Young-diagram inequalities for an SU(4) branched chain with five sites and one pendant site per cell

For each n ∈ ℤ, the sites aₙ, bₙ, cₙ, dₙ and fₙ have four states (colours), P swaps two sites, and

H = Σₙ [2 [P(aₙ, bₙ) + P(aₙ, cₙ) + P(fₙ, aₙ₊₁)] + 3 [P(cₙ, dₙ) + P(dₙ, fₙ)]].

Bound the ground-state energy per cell, e, in exact rationals.

Bounds and percentage ranges are rounded outwards (lower ends down, upper ends up), but values after ≈ are rounded to the nearest. The gap and percentages come from the printed bounds.

Averaged over n, let x = ⟨P(aₙ, bₙ)⟩, y = ⟨P(aₙ, cₙ) + P(fₙ, aₙ₊₁)⟩/2 and z = ⟨P(cₙ, dₙ) + P(dₙ, fₙ)⟩/2, so that e = 2x + 4y + 6z. A block here is two groups of sites, with one coupling inside each and one between them. The sum P(A) of all swaps in a group equals Σ(column − row) over the boxes of its Young diagram, which has at most four rows and is written by row lengths. The swaps across are P(A; B) = P(A ∪ B) − P(A) − P(B), and α⊗β → γ gives the diagrams of A, B and A ∪ B. A block's lowest level, averaged over its images under the lattice's symmetries, is a linear inequality on the means, and a linear program combines these.

Single bonds give x ≥ −1, y ≥ −1 and z ≥ −1, so e ≥ −2 − 4 − 6 = −12. Such blocks of three, four, five or six gain nothing in x, y and z alone.

Bring in the uncoupled p = ⟨P(aₙ, dₙ) + P(dₙ, aₙ₊₁)⟩/2, which must cancel in the end:
- P(d₁, f₁, b₂, c₂, d₂; a₂) is least for [221]⊗[1] → [2211], at −5 + 2 = −3, tied with [311]⊗[1] → [3111], so x + 2y + 2p ≥ −3.
- 2P(d₁, a₂; f₁) − P(d₁, a₂) is least for [11]⊗[1] → [111], at 2(−3 + 1) − (−1) = −3, tied with [2]⊗[1] → [21], so 2y + 2z − p ≥ −3.
Then e = (4/3)x + (2/3)(x + 2y + 2p) + (4/3)(2y + 2z − p) + (10/3)z ≥ −4/3 − 2 − 4 − 10/3 = −32/3 ≈ −10.6667. An optimal point is x = −1, y = −2/3, z = −1, p = −1/3.

Bring in the uncoupled q = ⟨P(bₙ, cₙ) + P(fₙ, bₙ₊₁)⟩/2, r = ⟨P(cₙ, fₙ)⟩ and t = ⟨P(fₙ, cₙ₊₁)⟩, which must cancel in the end:
- 3P(f₁, b₂, c₂; a₂) − P(f₁, b₂, c₂) is least for [111]⊗[1] → [1111], at 3(−6 + 3) − (−3) = −6, tied with [21]⊗[1] → [211] and [3]⊗[1] → [31], so 3x + 6y − 2q − t ≥ −6.
- P(a₁, b₁, d₁, f₁; c₁) is least for [211]⊗[1] → [2111], at −5 + 2 = −3, so y + z + q + r ≥ −3.
- P(c₁, d₁, a₂, b₂, c₂; f₁) is least for [221]⊗[1] → [2211], at −5 + 2 = −3, tied with [311]⊗[1] → [3111], so y + z + q + r + t ≥ −3.
- 2P(c₁, f₁; d₁) − P(c₁, f₁) is least for [11]⊗[1] → [111], at 2(−3 + 1) − (−1) = −3, tied with [2]⊗[1] → [21], so 4z − r ≥ −3.
Then e = (1/2)x + (1/2)(3x + 6y − 2q − t) + (1/2)(y + z + q + r) + (1/2)(y + z + q + r + t) + z + (4z − r) ≥ −1/2 − 3 − 3/2 − 3/2 − 1 − 3 = −21/2 = −10.5. An optimal point is x = −1, y = −5/8, z = −1, p = −3/8, q = −3/8, r = −1, t = 0.

All two-group blocks of up to six among seven consecutive sites (ordered a₁, b₁, c₁, d₁, f₁, a₂, …), with 19 unknowns, give e ≥ −1150/111 ≈ −10.3604 from 12 inequalities, a separate certificate that is not printed. The uncoupled p, q, r and t were picked with hindsight, by trying subsets of the means in this program's certificate.

From above, take products of antisymmetrized blocks. A swap is −1 inside one, and between blocks its mean is the chance of equal colours. Periods of 1 and 2 cells were searched.
- Single sites, repeated every cell: give colour 1 to a₁, d₁ and colour 2 to b₁, c₁, f₁. Then x = 0, y = 0 and z = 0, so e ≤ 0.
- Pairs, repeated every cell: antisymmetrize c₁d₁ in colours {1, 2} and f₁a₂ in colours {3, 4}; give colour 1 to b₁. Then x = 0, y = (−1 + 0)/2 = −1/2 and z = (−1 + 0)/2 = −1/2, so e ≤ −5.
- Up to four sites, repeated every two cells: antisymmetrize a₁b₁c₁ in colours {1, 2, 3}, d₁f₁a₂b₂ in a singlet and c₂d₂f₂ in colours {1, 2, 4}. Then x = −1, y = (−2×1 + 2/9 + 1/4)/4 = −55/144 and z = (1/4 − 3×1)/4 = −11/16, so e ≤ −551/72 ≈ −7.6528.

Numerically, weighted clusters of 8 sites certify e ≥ −9.946 (0.5 s for the best cluster tried), and a matrix-product state of bond dimension 32 certifies e ≤ −9.463 (5 s). The gap between the rational bounds −1150/111 (from all two-group blocks) and −551/72 is 2.71, about 22% of the best upper bound's depth below the infinite-temperature energy of 3. By the numerical bounds, the rational lower bound's own error is 15 to 34% of that gap.

The matrix-product state has x = −0.9450, y = −0.5823, z = −0.8740, p = −0.1032, q = −0.4220, r = −0.5398 and t = 0.2269 (uncertified). Its excess over −21/2, which includes its own error, is the sum of each inequality's slack times its multiplier:

inequality | slack | multiplier | product
x ≥ −1 | 0.0550 | 1/2 | 0.0275
3x + 6y − 2q − t ≥ −6 | 0.2883 | 1/2 | 0.1442
y + z + q + r ≥ −3 | 0.5819 | 1/2 | 0.2910
y + z + q + r + t ≥ −3 | 0.8088 | 1/2 | 0.4044
z ≥ −1 | 0.1260 | 1 | 0.1260
4z − r ≥ −3 | 0.0438 | 1 | 0.0438

These products, from the rounded means, add up to 1.0369.